Ternary alloy on the centred rectangular lattice: how to share the energy among clusters

The infinite centred rectangular lattice consists of the integer points (x, y) with x + y even, with metric R² = x² + 2y². Each site holds an atom X, Y or Z. An X or Y has the energy −μ, and a pair of them has V, labelled by its symmetry class and species. Z has no energy.

class | R² | example | pairs per site
1 | 3 | (0,0) to (1,1) | 2
3 | 8 | (0,0) to (0,2) | 1

Bound the ground-state energy per site, E₀, for (V₁_XX, V₁_YY, V₁_XY, V₃_XX, V₃_YY, V₃_XY, μ_X, μ_Y) = (3, 3, 2, 2, −2, −1, 9, 4), (6, 6, 1, 1, 2, 3, 8, 7) and (3, 1, 2, 1, 1, 2, 4, 5).

With θ and P the fractions of sites and of ordered pairs that hold those species, the energy per site is E = 2V₁_XX P₁_XX + 2V₁_YY P₁_YY + 4V₁_XY P₁_XY + V₃_XX P₃_XX + V₃_YY P₃_YY + 2V₃_XY P₃_XY − μ_X θ_X − μ_Y θ_Y. If a cluster's energy ε averages to E over its symmetry images, then E₀ ≥ min ε. Equal shares divide each coefficient by the number of such terms in the cluster. Optimized shares, from a linear program, move weight between terms that are congruent under the lattice's symmetries. Consistent marginals also allow differences of congruent products that are not in H, which average to zero too. Every bound is checked exactly on all states. The clusters need not be nested, and a site's letter also stands for its value.

sites | cluster | terms in θ_X, θ_Y, P₁_XX, P₁_YY, P₁_XY, P₃_XX, P₃_YY, P₃_XY | states up to symmetry
4 | a (1,−1), b (0,0), c (2,0), d (1,1) | 4, 4, 4, 4, 8, 1, 1, 2 | 36
5 | a (0,0), b (2,0), c (1,1), d (0,2), e (2,2) | 5, 5, 4, 4, 8, 2, 2, 4 | 81
6 | a (1,−1), b (0,0), c (2,0), d (0,2), e (2,2), f (1,3) | 6, 6, 4, 4, 8, 2, 2, 4 | 216
7 | a (1,−1), b (0,0), c (2,0), d (1,1), e (0,2), f (2,2), g (1,3) | 7, 7, 8, 8, 16, 4, 4, 8 | 648

The 4-site cluster can be checked by hand. The table below lists its states up to symmetry, with their sums of the terms in θ_X, θ_Y, P₁_XX, P₁_YY, P₁_XY, P₃_XX, P₃_YY, P₃_XY, and their energies.
For (3, 3, 2, 2, −2, −1, 9, 4), equal shares for (θ_X, θ_Y, P₁_XX, P₁_YY, P₁_XY, P₃_XX, P₃_YY, P₃_XY) are (−9/4, −1, 3/2, 3/2, 1, 2, −2, −1), which gives ε₁ ≥ −9/2. Adding −(3/8)(aˣ + dˣ) + (3/8)(bˣ + cˣ) + (7/8)(aʸ + dʸ) − (7/8)(bʸ + cʸ) − (5/16)(aʸbˣ + aʸcˣ + bˣdʸ + cˣdʸ) + (5/16)(aˣbʸ + aˣcʸ + bʸdˣ + cʸdˣ) (aˣ is 1 if a holds X, and otherwise 0), which averages to 0, gives ε₁′ ≥ −15/4.
For (6, 6, 1, 1, 2, 3, 8, 7), equal shares are (−2, −7/4, 3, 3, 1/2, 1, 2, 3), which gives ε₂ ≥ −19/4. Adding −(5/8)(aˣ + dˣ) + (5/8)(bˣ + cˣ) − (3/4)(aʸ + dʸ) + (3/4)(bʸ + cʸ), which averages to 0, gives ε₂′ ≥ −17/4.
For (3, 1, 2, 1, 1, 2, 4, 5), equal shares are (−1, −5/4, 3/2, 1/2, 1, 1, 1, 2), which gives ε₃ ≥ −11/4. Adding −(5/12)(aʸ + dʸ) + (5/12)(bʸ + cʸ), which averages to 0, gives ε₃′ ≥ −7/3.

abcd | sums of its terms | 4ε₁ | 16ε₁′ | 4ε₂ | 8ε₂′ | 4ε₃ | 6ε₃′
ZZZZ | 0, 0, 0, 0, 0, 0, 0, 0 | 0 | 0 | 0 | 0 | 0 | 0
ZZZX | 1, 0, 0, 0, 0, 0, 0, 0 | −9 | −42 | −8 | −21 | −4 | −6
ZZZY | 0, 1, 0, 0, 0, 0, 0, 0 | −4 | −2 | −7 | −20 | −5 | −10
ZZXZ | 1, 0, 0, 0, 0, 0, 0, 0 | −9 | −30 | −8 | −11 | −4 | −6
ZZXX | 2, 0, 1, 0, 0, 0, 0, 0 | −12 | −48 | −4 | −8 | −2 | −3
ZZXY | 1, 1, 0, 0, 1, 0, 0, 0 | −9 | −21 | −13 | −27 | −5 | −10
ZZYZ | 0, 1, 0, 0, 0, 0, 0, 0 | −4 | −30 | −7 | −8 | −5 | −5
ZZYX | 1, 1, 0, 0, 1, 0, 0, 0 | −9 | −51 | −13 | −25 | −5 | −5
ZZYY | 0, 2, 0, 1, 0, 0, 0, 0 | −2 | −8 | −2 | −4 | −8 | −12
ZXXZ | 2, 0, 0, 0, 0, 0, 0, 0 | −18 | −60 | −16 | −22 | −8 | −12
ZXXX | 3, 0, 2, 0, 0, 0, 0, 0 | −15 | −54 | 0 | 5 | 0 | 0
ZXXY | 2, 1, 0, 0, 2, 0, 0, 0 | −14 | −40 | −19 | −34 | −5 | −10
ZXYZ | 1, 1, 0, 0, 0, 0, 0, 0 | −13 | −60 | −15 | −19 | −9 | −11
ZXYX | 2, 1, 1, 0, 1, 0, 0, 0 | −12 | −57 | −9 | −12 | −3 | −2
ZXYY | 1, 2, 0, 1, 1, 0, 0, 0 | −7 | −27 | −8 | −11 | −8 | −12
ZYYZ | 0, 2, 0, 0, 0, 0, 0, 0 | −8 | −60 | −14 | −16 | −10 | −10
ZYYX | 1, 2, 0, 0, 2, 0, 0, 0 | −9 | −60 | −18 | −29 | −6 | −4
ZYYY | 0, 3, 0, 2, 0, 0, 0, 0 | 0 | −14 | 3 | 12 | −11 | −14
XZZX | 2, 0, 0, 0, 0, 1, 0, 0 | −10 | −52 | −12 | −34 | −4 | −6
XZZY | 1, 1, 0, 0, 0, 0, 0, 1 | −17 | −60 | −3 | −17 | −1 | −4
XZXX | 3, 0, 2, 0, 0, 1, 0, 0 | −7 | −34 | 4 | 3 | 4 | 6
XZXY | 2, 1, 1, 0, 1, 0, 0, 1 | −16 | −55 | 3 | 0 | 5 | 5
XZYX | 2, 1, 0, 0, 2, 1, 0, 0 | −6 | −40 | −15 | −34 | −1 | 1
XZYY | 1, 2, 0, 1, 1, 0, 0, 1 | −11 | −45 | 4 | 3 | 0 | 0
XXXX | 4, 0, 4, 0, 0, 1, 0, 0 | −4 | −16 | 20 | 40 | 12 | 18
XXXY | 3, 1, 2, 0, 2, 0, 0, 1 | −15 | −50 | 9 | 17 | 11 | 14
XXYX | 3, 1, 2, 0, 2, 1, 0, 0 | −3 | −22 | 1 | 3 | 7 | 13
XXYY | 2, 2, 1, 1, 2, 0, 0, 1 | −10 | −40 | 10 | 20 | 6 | 9
XYYX | 2, 2, 0, 0, 4, 1, 0, 0 | −2 | −28 | −18 | −34 | 2 | 8
XYYY | 1, 3, 0, 2, 2, 0, 0, 1 | −5 | −30 | 11 | 23 | 1 | 4
YZZY | 0, 2, 0, 0, 0, 0, 1, 0 | −16 | −36 | −6 | −24 | −6 | −14
YZXY | 1, 2, 0, 0, 2, 0, 1, 0 | −17 | −44 | −10 | −27 | −2 | −8
YZYY | 0, 3, 0, 2, 0, 0, 1, 0 | −8 | −18 | 11 | 16 | −7 | −13
YXXY | 2, 2, 0, 0, 4, 0, 1, 0 | −18 | −52 | −14 | −30 | 2 | −2
YXYY | 1, 3, 0, 2, 2, 0, 1, 0 | −9 | −26 | 7 | 13 | −3 | −7
YYYY | 0, 4, 0, 4, 0, 0, 1, 0 | 0 | 0 | 28 | 56 | −8 | −12

For (3, 3, 2, 2, −2, −1, 9, 4), take species Y at (0,0); species X at (0,2); otherwise species Z, with periods (2,2), (2,−2) (4-site cell). Its moments (θ_X, θ_Y, P₁_XX, P₁_YY, P₁_XY, P₃_XX, P₃_YY, P₃_XY) are (1/4, 1/4, 0, 0, 0, 0, 0, 1/4), so E₀ ≤ −15/4. The table gives a lowest state of each cluster under equal shares, and its lower bounds. Gaps, in brackets, are relative to the ordering energy (a uniformly random configuration’s energy minus this one’s), −7/3 + 15/4 = 17/12. Consistent marginals gain nothing over optimized shares on these clusters.

sites | lowest state | equal | optimized
4 | ZXXZ | −9/2 (53%) | −15/4
5 | XXZYY | −31/5 (173%) | −15/4
6 | ZXXYYZ | −16/3 (112%) | −9/2 (53%)
7 | ZXXZYYX | −9/2 (53%) | −15/4

So E₀ = −15/4. On 4 sites equal shares pick ZXXZ, which, averaged over the cluster's symmetries, gives ⟨bˣ⟩ = 1 but ⟨aˣ⟩ = 0, although these are congruent.

For (6, 6, 1, 1, 2, 3, 8, 7), take species Y at (0,0); species Z at (0,2); otherwise species X, with periods (2,2), (2,−2) (4-site cell). Its moments are (1/2, 1/4, 0, 0, 1/4, 1/2, 0, 0), so E₀ ≤ −17/4. Gaps, in brackets, are relative to the ordering energy, −8/9 + 17/4 = 121/36. Consistent marginals gain nothing over optimized shares on these clusters.

sites | lowest state | equal | optimized
4 | ZXXY | −19/4 (15%) | −17/4
5 | XXZXX | −27/5 (34%) | −17/4
6 | YXXXXY | −14/3 (12%) | −17/4
7 | YXXZXXY | −71/14 (24%) | −17/4

So E₀ = −17/4.

For (3, 1, 2, 1, 1, 2, 4, 5), take species Z where y ≡ 0 mod 3; otherwise species Y (3-site cell). Its moments are (0, 2/3, 0, 1/3, 0, 0, 1/3, 0), so E₀ ≤ −7/3. Gaps, in brackets, are relative to the ordering energy, −5/9 + 7/3 = 16/9. Consistent marginals gain nothing over optimized shares on these clusters. An entry “same” repeats the bound to its left.

sites | lowest state | equal | optimized
4 | ZYYY | −11/4 (23%) | −7/3
5 | YYZYY | −3 (38%) | −7/3
6 | ZYYZZY | −5/2 (9.4%) | same
7 | YYYZYYY | −39/14 (25%) | −7/3

So E₀ = −7/3. On 4 sites equal shares pick ZYYY, which gives ⟨bʸ⟩ = 1 but ⟨aʸ⟩ = 1/2.

The linear programs for the two largest clusters took 0.07 s on 6 sites and 0.2 s on 7 sites.